Bounds from closed walks for the Hubbard model of polyacene

An infinite chain of C4H2 units is modelled by one π orbital on each of the sites A, B, C, D (carbon). Each cell's bonds, with the far end's cell offset in brackets, are of two types:
  α: A–B, C–D, B–A(1), D–C(1), with t = 2.4
  β: A–C, with t = 2.2
Coordination numbers are 3 for A and C, and 2 for B and D.

  H = −Σ_bonds t T_ij + Σ_sites U d_i,

with T_ij = Σ_σ (c†_iσ c_jσ + h.c.), n_i = n_i↑ + n_i↓ and d_i = n_i↑ n_i↓. Here U = 4. Energies are in eV. There is n = 1 electron per site, and e is the ground-state energy per site. What do closed walks prove about e and ⟨d⟩?

Bounds are rounded outwards (lower ones down, upper ones up). Gaps come from the printed bounds, as does the percentage after “at least”, which is rounded down.

The Langer–Mattis bound. The lattice is bipartite, with A and D on one side and B and C on the other, so averaging over particle–hole conjugation makes every ⟨n_iσ⟩ = ½. Then b_iσ = (2n_i,−σ − 1)c_iσ has {b, b†} = 1 and ⟨{c, b†}⟩ = 0, so c and b obey Pauli's principle as two orbitals would. Since d = (c†b + b†c)/4 + n_σ/2, H is quadratic in them apart from U/4 per site, and a level ε of the hopping matrix gives the block [[ε, 0.5], [0.5, 0]] for each spin. Filling the negative levels gives
  e ≥ 1 − avg √(ε² + 1),
where avg is the mean over that matrix's spectrum. The Fermi sea in a staggered magnetic field ±Δ has ⟨d_i⟩ = ¼ − m_i², m_i being its staggered shift of ⟨n_i↑⟩. With |U|m² ≥ 2Δm − Δ²/|U|,
  e ≤ 1 + Δ²/4 − avg √(ε² + Δ²).

At wave number k the levels solve ε⁴ − (27.88 + 23.04 cos k)ε² + 199.0656 + 265.4208 cos k + 66.3552 cos 2k = 0. Let w count the walks of j steps to each site, weighted by the product of their t. Then Σw², averaged over the start, is M_2j = avg ε^2j.
  From A (and likewise C), by j:
    1: 2.4 on B(−1), B; 2.2 on C. Σw² = 16.36.
    2: 16.36 on A; 5.76 on A(−1), A(1); 5.28 on D(−1), D. Σw² = 389.7616.
    3: 61.336 on C; 53.088 on B(−1), B; 25.344 on C(−1), C(1); 13.824 on B(−2), B(1). Σw² ≈ 11066.
  From B (and likewise D), by j:
    1: 2.4 on A, A(1). Σw² = 11.52.
    2: 11.52 on B; 5.76 on B(−1), B(1); 5.28 on C, C(1). Σw² = 254.8224.
    3: 53.088 on A, A(1); 25.344 on D; 13.824 on A(−1), A(2); 12.672 on D(−1), D(1). Σw² ≈ 6982.4.
Carried on to j = 6, this gives M_2 = (2 × 16.36 + 2 × 11.52)/4 = 13.94, M_4 = (2 × 389.7616 + 2 × 254.8224)/4 = 322.292, M_6 ≈ 9024.0, M_8 ≈ 277170, M_10 ≈ 8925700 and M_12 ≈ 295110000. Numbers marked ≈ are rounded from exact fractions, which the later steps use.

In x = ε², the square root has negative even derivatives and positive odd ones. So Gauss's quadrature overestimates its mean, and Radau's, with an extra node at x = 0, underestimates it.
  One Gauss node, at M_2: e ≥ 1 − √(13.94 + 1) ≥ −2.8653.
  One Radau node, at M_4/M_2 ≈ 23.1199 with weight M_2²/M_4 ≈ 0.602943, and Δ = 1.1: 1 + 0.3025 − (0.397057) × 1.1 − (0.602943)√(23.1199 + 1.21) gives e ≤ −2.1083.
More nodes are zeros of the orthogonal polynomials P_(j+1) = εP_j − a_j P_(j−1), with a_j = 13.94, 319921/34850, ≈12.289, ≈8.1745, ≈7.5356, ≈10.451. An equation with ≈ has rounded coefficients, and the nodes solve the exact one. Each sum is of weight × square root, and its bound is certified from unrounded values.
  Gauss, to M_6: x² − 35.409x + 171.31 ≈ 0 at 5.78227 and 29.62676; 0.65788 × 2.60428 + 0.34212 × 5.53414 ≈ 3.60664, so e ≥ −2.6067.
  Radau, to M_8, Δ = 0.7: x² − 43.583x + 360.3 ≈ 0 at 11.08768 and 32.49582; 0.20827 × 0.70000 + 0.55063 × 3.40260 + 0.24110 × 5.74333 ≈ 3.40408, so e ≤ −2.2815.
  Gauss, to M_10: x³ − 51.119x² + 627.13x − 1290.9 ≈ 0 at 2.56962, 14.95347 and 33.59596; 0.38490 × 1.88934 + 0.41378 × 3.99418 + 0.20132 × 5.88183 ≈ 3.56405, so e ≥ −2.5641.
  Radau, to M_12, Δ = 0.59: x³ − 61.57x² + 1082.6x − 5056.4 ≈ 0 at 7.43407, 19.82177 and 34.31410; 0.15510 × 0.59000 + 0.42738 × 2.78965 + 0.24592 × 4.49109 + 0.17160 × 5.88746 ≈ 3.39849, so e ≤ −2.3114.
Walks of 16 steps give −2.5525 ≤ e ≤ −2.3225, and of 24 steps give −2.5472 ≤ e ≤ −2.3292, and of 32 steps give −2.5465 ≤ e ≤ −2.3313, in <0.1 s. By Radau's rule the lower formula is at most −2.5462.

Anderson's bound instead spreads one cell of H − μN over equivalent terms of an operator h on the sites A0 B0 A1 B1 C1 A2, numbered from 1, and takes its lowest level over all particle numbers. Sites are named by position, so B1 is site B of cell 1. The best weights, at μ = 2, round to
  h = −0.94(T_12 + T_46)/2 − 8.66(T_23 + T_34)/2 − 2.2 T_35 − 0.7(d_1 + d_6)/2 + 8.17 d_3 + 0.53 d_5 + 8(d_2 + d_4)/2 + 0.35(n_1 + n_6)/2 − 4.09 n_3 − 0.26 n_5 − 4(n_2 + n_4)/2.
With 0, 1, 2, … electrons the lowest levels are about 0.00, −9.57, −16.82, −18.14, −18.49, −18.70, −18.767, −18.70, −18.49, −18.13, −16.81, −9.57, 0.00. The proved minimum gives e ≥ [−18.7673 + 2 × 4]/4 ≥ −2.6919.
Below, U varies, and the best bounds' gap is relative to |upper bound|.
U | Langer–Mattis | cluster | upper bound | gap
1 | −3.1013 | −3.3263 | −3.0650 | 1.2%
2 | −2.8959 | −3.1014 | −2.8179 | 2.8%
4 | −2.5465 | −2.6919 | −2.3313 | 9.2%
8 | −2.0190 | −2.0230 | −1.5364 | 31%
16 | −1.3784 | −1.1995 | −0.8416 | 43%
The cluster is better at U = 16. At large U the two formulas tend to −27.88/|U| and −13.94/|U|.

At U = 4, a matrix-product state of bond dimension 100 improves the upper bound to −2.4330, so at least 47% of the gap between the two 32-step bounds lies on the upper side. Thus −2.5465 ≤ e ≤ −2.4330 eV. The lower bound comes from walks of 32 steps, by a separate certificate that is not shown. Since e is concave in U with slope ⟨d⟩, the chord to U = 8 gives ⟨d⟩ ≥ (−2.0190 + 2.4330)/4 ≥ 0.103, and that to U = 1 gives ⟨d⟩ ≤ (−2.4330 + 3.1013)/3 ≤ 0.223. Uncertified, the lower formula's slope is 0.158, and the best trial state has 0.194.